Cutting a seven-site cluster with 11 bonds into fragments: lower bounds in the Hubbard model

The seven sites have one orbital each, and the 11 bonds are 1–2–…–7, 2–5, 2–7, 3–6, 4–6 and 4–7. The Hamiltonian is H = −t Σ hᵢⱼ + U Σ nᵢ↑nᵢ↓, where hᵢⱼ = Σσ (c†ᵢσ cⱼσ + h.c.) hops along a bond. Here t = 1 and U = 6, so energies are in units of t.

We bound E₀, the lowest energy of this finite lattice model with four electrons, using interacting pieces of at most six sites.

Bounds are rounded outwards (lower ones down, upper ones up), unless marked “about”. Gaps and percentages come from the printed numbers.

From above, the best determinant found, which breaks spin symmetry with |n↑ − n↓| up to 0.69, gives −5.916 and a Lanczos vector of spin 0 over 441 determinants gives E₀ ≤ −6.573, with a hopping energy of −7.65. For a lower bound, put xᵢ = nᵢ − 1 and qᵢ = xᵢ²/2. Since Σxᵢ = −3, the on-site terms equal 6Σqᵢ − 9, and any multiple μ(Σxᵢ + 3) can be subtracted. If H is cut into pieces, E₀ is at least the sum of their lowest eigenvalues, each taken over all electron numbers N and spins S (Anderson's bound).

Start with the connected triples. Each term is shared equally among those of the 21 pieces that contain it. Here μ = −4.8, which leaves a constant of 5.4. Like pieces share a row.

piece | how many | N, S | energy ≥
−(1/3)h₁₂ − 0.2h₂₃ + 2q₁ + 0.5q₂ + 0.6q₃ + 1.6x₁ + 0.4x₂ + 0.48x₃ | 3 | 1, 1/2 | −1.061
−0.2h₂₃ − 0.25h₃₄ + 0.5q₂ + 0.6q₃ + (2/3)q₄ + 0.4x₂ + 0.48x₃ + (8/15)x₄ | 6 | 1, 1/2 | −0.671
−0.2(h₂₃ + h₂₅) + 0.5q₂ + 0.6(q₃ + q₅) + 0.4x₂ + 0.48(x₃ + x₅) | 3 | 1, 1/2 | −0.629
−0.25(h₃₄ + h₄₅) + 0.6(q₃ + q₅) + (2/3)q₄ + 0.48(x₃ + x₅) + (8/15)x₄ | 6 | 2, 0 | −0.730
−0.25(h₃₄ + h₃₆) − (1/3)h₄₆ + 0.6q₃ + (2/3)(q₄ + q₆) + 0.48x₃ + (8/15)(x₄ + x₆) | 3 | 2, 0 | −1.139

So E₀ ≥ 5.4 − 3×1.061 − 6×0.671 − 3×0.629 − 6×0.730 − 3×1.139 = −11.493. The pieces' ground states disagree: ⟨h₃₄⟩ is 0.73 in {2, 3, 4} but 1.29 in {3, 4, 7} (the symmetry-averaged trial state has 0.66), and ⟨q₂⟩ is 0.192 in {1, 2, 3} but 0.382 in {2, 6, 7} (the trial state has 0.121). Moving a little of a term to the piece where it contributes the higher energy raises the sum.

The next table tunes the shares, then adds a free-electron piece that spans the whole graph (its minimum is −Σ|one-electron levels|), and then lets overlapping pieces trade terms Sᵢ·Sⱼ, xᵢxⱼ and longer hops that cancel in the sum. Each entry has its own tuned μ. A piece that lies inside a larger one is dropped. A linking piece is a bond that those rings miss, with its neighbours if that makes at most six.

pieces | how many | sites in each | equal | tuned | free piece | trades | gap/hopping energy | seconds
bonds | 11 | 2 | −11.750 | −11.601 | −7.870 | −7.870 | 17% | 0.7
stars (a site and its neighbours) | 5 | 4–5 | −9.130 | −8.021 | −7.472 | −7.310 | 9.6% | 3.8
connected triples | 21 | 3 | −11.384 | −11.007 | −7.738 | −7.677 | 14% | 1.4
triangles and squares with linking pieces | 10 | 3–5 | −10.389 | −9.748 | −7.668 | −7.533 | 13% | 1.4
connected sets of four | 24 | 4 | −10.002 | −9.305 | −7.682 | −7.540 | 13% | 2.7
fused triangles and squares (joined in pairs where they share a bond) with linking pieces | 2 | 5–6 | −7.336 | −6.811 | −6.811 | −6.777 | 2.7% | 4.2

For the fused triangles and squares with linking pieces, the three steps remove 69%, 0% and 4% of the equal shares' gap. Without the free piece, the tuned bonds, connected triples, triangles and squares with linking pieces and connected sets of four do worse than simply dropping U, which gives about −8.86.

Here is a whole certificate on the fused triangles and squares with linking pieces, with the shares from the column “trades” rounded. Here μ = −2.57, which leaves a constant of −1.29. One piece is left with no terms. A piece's slack is its mean in the trial state less its bound.

piece | copies | N, S | energy ≥ | slack
−h₁₂ − 0.14(h₂₃ + h₂₅ + h₂₇) − 0.02(h₃₅ + h₃₇ + h₅₇) + 6q₁ + 4.53q₂ + 0.29(q₃ + q₅ + q₇) + 2.57x₁ + 1.76x₂ + 0.12(x₃ + x₅ + x₇) + 0.02(x₂x₃ + x₂x₅ + x₂x₇) + 0.04(S₂·S₃ + S₂·S₅ + S₂·S₇) | 1 | 2, 0 | −0.812 | 0.089
−0.86(h₂₃ + h₂₅ + h₂₇) − (h₃₄ + h₃₆ + h₄₅ + h₄₆ + h₄₇ + h₅₆ + h₆₇) + 0.02(h₃₅ + h₃₇ + h₅₇) + 1.47q₂ + 5.71(q₃ + q₅ + q₇) + 6(q₄ + q₆) + 0.81x₂ + 2.45(x₃ + x₅ + x₇) + 2.57(x₄ + x₆) − 0.02(x₂x₃ + x₂x₅ + x₂x₇) − 0.04(S₂·S₃ + S₂·S₅ + S₂·S₇) | 1 | 2, 0 | −4.683 | 0.122

So E₀ ≥ −1.29 − 0.812 − 4.683 = −6.785. The slacks add up to 0.211, which is this certificate's gap up to rounding, and 58% of that lies in the piece on {2, 3, 4, 5, 6, 7}. The best entry in the table of all the cuts gives −6.777 ≤ E₀ ≤ −6.573.